Ising model on the star lattice, with J₁, J₂, J₅ and h

The infinite star lattice has sites (0,−5), (−5,0), (5,0), (3,1), (1,3), (0,5), repeated with periods (4,4) and (−4,8), with metric R² = x² + xy + y². Each site has a spin σ = ±1, and H = Σ J σᵢσⱼ − Σ h σᵢ, counting each pair once, with couplings labelled by symmetry class.

class | R² | example | pairs per site
1 | 3 | (5,0) to (3,1) | 1
2 | 4 | (3,1) to (1,3) | 1/2
5 | 27 | (7,0) to (1,3) | 1

Bound the ground-state energy per site, E₀, for (J₁, J₂, J₅, h) = (−5, 1, 1, 1), (−3, 2, 1, 2), (3, 2, −2, 6), (5, 4, −1, 7), (10, 8, −2, 1) and (−12, 2, 2, 1).

With spatial averages M = ⟨σ⟩ and C = ⟨σᵢσⱼ⟩, the energy per site is E = J₁C₁ + (1/2)J₂C₂ + J₅C₅ − hM. An inequality that holds in every state of a small cluster can be averaged over all the cluster's symmetry images. That makes it a linear constraint on these moments in any configuration, periodic or not. Below, a, b, c, … are the values on a cluster's sites, in order, and brackets give the classes of their pairs. Each step adds a constraint that the last optimum violates, and minimizes E again. The steps were picked from a wider search, with the final certificate known.

For (−5, 1, 1, 1), E = −M − 5C₁ + (1/2)C₂ + C₅. Term by term, E ≥ −15/2 at the moments (M, C₁, C₂, C₅) = (1, 1, −1, −1).
On the pair a (7,0), b (1,3) [in class 5], L₁ = ⟨(1−a)(1−b)⟩ = 1 − 2M + C₅ ≥ 0. It was −2 at the last optimum; now linear programming gives E ≥ −13/2 at (0, 1, −1, −1).
On the equilateral triangle a (4,−3), b (7,0), c (1,3) [all pairs in class 5], ⟨(a+b+c)²⟩ = 3 + 6C₅ ≥ 1, as the sum is odd, so L₂ = 1 + 3C₅ ≥ 0. It was −2; now E ≥ −37/6 at (1/3, 1, −1, −1/3).
On (3,1), (1,3) [in class 2], L₃ = ⟨(1−a)(1−b)⟩ = 1 − 2M + C₂ ≥ 0. It was −2/3; now E ≥ −35/6 at (1/3, 1, −1/3, −1/3).
On a (4,−3), b (5,0), c (7,0), d (3,1), e (1,3), add these lines, whose means follow the arrows:
  −(b + d) − 2(a + c + e) → −8M
  −4bd → −4C₁
  3(bc + de) → 6C₂
  2(ac + ae + ce) → 6C₅
  ab + ad − (be + cd) → 0, in a further class 3, with R² = 13
Over 2⁵ states the least sum is −8, so L₄ = 4 − 4M − 2C₁ + 3C₂ + 3C₅ ≥ 0. It was −4/3; now E ≥ −101/18 at (1/3, 1, 1/9, −1/3).
The certificate is E + 101/18 = (1/6)L₁ + (1/9)L₂ + (1/6)L₄ + (14/3)(1 − C₁), in which no term is negative. From above, a search of periodic cells suggests σ = −1 only where x ≡ 0, 1, 11 mod 12 (18-site cell). Per cell 0 of 18, 4 of 9 and 12 of 18 pairs are antiparallel, which matches the optimum, so E₀ = −101/18.
Relative to the ordering energy (a uniformly random configuration’s energy minus this one’s), 101/18, the gap went 34%, 16%, 9.9%, 4.0%, 0, and dropping one constraint reopens it to 4.0% (L₁), 4.0% (L₂) or 4.0% (L₄). For general couplings the multipliers are (3h − 2J₂)/6 on L₁, (6J₅ − J₂ − 3h)/18 on L₂, J₂/6 on L₄ and (−3J₁ − J₂)/3 on (1 − C₁). Varying h alone, the proof holds for 2/3 ≤ h ≤ 5/3. Below 2/3 the structure is beaten by σ = −1 only where x + y ≡ 0, 1, 7 mod 8 (12-site cell), with moments (0, 1, −1/3, −1/3). Above 5/3 it is beaten by σ = −1 only at (0,−5), (1,−4), (−1,−3), (1,3), (−1,4), (0,5), with periods (8,8), (−8,16) (24-site cell), with moments (1/2, 1, 0, 0).

For (−3, 2, 1, 2), E = −2M − 3C₁ + C₂ + C₅. With L₁ to L₄, E ≥ −4 at (1/2, 1, 0, 0).
The certificate is E + 4 = (1/4)L₁ + (1/4)L₃ + (1/4)L₄ + (5/2)(1 − C₁). Take σ = −1 only at (0,−5), (1,−4), (−1,−3), (1,3), (−1,4), (0,5), with periods (8,8), (−8,16) (24-site cell). Per cell 0 of 24, 6 of 12 and 12 of 24 pairs are antiparallel, which matches the optimum, so E₀ = −4.
Relative to the ordering energy, 4, dropping one constraint reopens the gap to 8.3% (L₁), 8.3% (L₃) or 8.3% (L₄). The simpler choice of σ = −1 only where x ≡ 0, 1, 11 mod 12 (18-site cell) has moments (1/3, 1, 1/9, −1/3), so the certificate's nonzero term is L₃ = 4/9, and it lies (1/4)·(4/9) = 1/9 above the lower bound.

For (3, 2, −2, 6), E = −6M + 3C₁ + C₂ − 2C₅. With L₁ to L₄, E ≥ −10 at (1, −1, 1, 1).
On (5,0), (3,1) [in class 1], L₅ = ⟨(1−a)(1−b)⟩ = 1 − 2M + C₁ ≥ 0. It was −2; now E ≥ −6 at (0, −1, −1, 1).
On (4,−1), (5,0), (3,1) [all pairs in class 1], (a+b+c)² ≥ 1 gives L₆ = 1 + 3C₁ ≥ 0. It was −2; now E ≥ −16/3 at (1/3, −1/3, −1/3, 1).
On a (4,−1), b (5,0), c (7,0), d (3,1), e (1,3), add:
  −(c + e) − 2(a + b + d) → −8M
  2(ab + ad + bd) → 6C₁
  3(bc + de) → 6C₂
  −4ce → −4C₅
  ac + ae − (be + cd) → 0, in class 3
Over 2⁵ states the least sum is −8, so L₇ = 4 − 4M + 3C₁ + 3C₂ − 2C₅ ≥ 0. It was −4/3; now E ≥ −5 at (1/2, 0, 0, 1).
The certificate is E + 5 = (1/4)L₃ + (9/4)L₅ + (1/4)L₇ + (3/2)(1 − C₅). Take σ = −1 only at (−1,−3), (4,−3), (7,0), (−4,3), (1,3), (1,8), with periods (8,8), (−8,16) (24-site cell). Per cell 12 of 24, 6 of 12 and 0 of 24 pairs are antiparallel, which matches the optimum, so E₀ = −5.
Relative to the ordering energy, 5, the gap went 100%, 20%, 6.7%, 0, and dropping one constraint reopens it to 6.7% (L₃), 60% (L₅) or 6.7% (L₇). As C₂ = (1/4)L₃ − (3/4)L₅ + (1/4)L₇ − (1/2)(1 − C₅), any configuration within ε of E₀ has −(1/3)ε ≤ C₂ ≤ ε.

For (5, 4, −1, 7), E = −7M + 5C₁ + 2C₂ − C₅. With L₁ to L₇, E ≥ −5 at (1/3, −1/3, −1/3, 1/3).
The certificate is E + 5 = (1/2)L₃ + 2L₅ + (1/2)L₆ + (1/2)L₇. Take σ = −1 only where 5x + y ≡ 4, 8, 11, 19 mod 24 (12-site cell). Per cell 8 of 12, 4 of 6 and 4 of 12 pairs are antiparallel, which matches the optimum, so E₀ = −5.
Relative to the ordering energy, 5, dropping one constraint reopens the gap to 4.4% (L₃), 53% (L₅), 16% (L₆) or 13% (L₇). For general couplings the multipliers are (J₂ + 3J₅)/2 on L₃, (h − J₂ − J₅)/2 on L₅, (2J₁ + J₂ + 4J₅ − h)/6 on L₆ and −J₅/2 on L₇. Varying h alone, the proof holds for 3 ≤ h ≤ 10. Below 3 the structure is beaten by σ = −1 only at (1,−4), (4,−3), (−3,−1), (5,0), (−4,3), (1,3), (0,5), (7,5), with periods (12,0), (0,12) (18-site cell), with moments (1/9, −1/3, −7/9, 1/9). Above 10 it is beaten by σ = −1 only at (−1,−3), (4,−3), (7,0), (−4,3), (1,3), (1,8), with periods (8,8), (−8,16) (24-site cell), with moments (1/2, 0, 0, 1).

For (10, 8, −2, 1), E = −M + 10C₁ + 4C₂ − 2C₅. With L₁ to L₇, E ≥ −53/6 at (−1/2, −1/3, −1, 1).
On a (7,0), b (1,3), c (3,1), d (5,0) [cd in class 1; bc, da in 2; ab in 5], one of a = b, b ≠ c, c ≠ d, d ≠ a must fail. Their failure rates obey (1 − C₅)/2 + 2(1 + C₂)/2 + (1 + C₁)/2 ≥ 1, or L₈ = 2 + C₁ + 2C₂ − C₅ ≥ 0. It was −4/3; now E ≥ −61/9 at (1/9, −1/3, −7/9, 1/9).
The certificate is E + 61/9 = (1/6)L₃ + (47/18)L₆ + (1/6)L₇ + (5/3)L₈. Take σ = −1 only at (1,−4), (4,−3), (−3,−1), (5,0), (−4,3), (1,3), (0,5), (7,5), with periods (12,0), (0,12) (18-site cell). Per cell 12 of 18, 8 of 9 and 8 of 18 pairs are antiparallel, which matches the optimum, so E₀ = −61/9.
Relative to the ordering energy, 61/9, the gap went 30%, 0, and dropping one constraint reopens it to 0.82% (L₃), 76% (L₆), 3.3% (L₇) or 30% (L₈). As C₂ = −7/9 + (2/3)L₃ + (1/9)L₆ − (1/3)L₇ + (2/3)L₈, any configuration within ε of E₀ has −7/9 − 2ε ≤ C₂ ≤ −7/9 + 4ε.

For (−12, 2, 2, 1), E = −M − 12C₁ + C₂ + 2C₅. With L₁ to L₈, E ≥ −79/6 at (−1/2, 1, −1, −1/3).
On a (4,−1), b (7,0), c (3,1), d (1,3) [ac in 1; cd in 2; ab, ad, bc in 3; bd in 5], ⟨(b+2c+d−a)²⟩ = 7 − 4C₁ + 4C₂ + 2C₅ ≥ 1, so L₉ = 3 − 2C₁ + 2C₂ + C₅ ≥ 0. It was −4/3; now E ≥ −13 at (0, 1, −1/3, −1/3).
The certificate is E + 13 = (3/8)L₂ + (1/4)L₄ + (1/8)L₉ + (45/4)(1 − C₁). Take σ = −1 only where x + y ≡ 0, 1, 7 mod 8 (12-site cell). Per cell 0 of 12, 4 of 6 and 8 of 12 pairs are antiparallel, which matches the optimum, so E₀ = −13.
Relative to the ordering energy, 13, the gap went 1.3%, 0, and dropping one constraint reopens it to 5.8% (L₂), 2.6% (L₄) or 1.3% (L₉). The simpler choice of σ = −1 only where x − y ≡ 2 mod 3 (6-site cell) has moments (0, 1, −1, 1), so the certificate's nonzero terms are L₂ = 4 and L₄ = 2, and it lies (3/8)·4 + (1/4)·2 = 2 above the lower bound.

The searches whose results were kept took 0.4 s.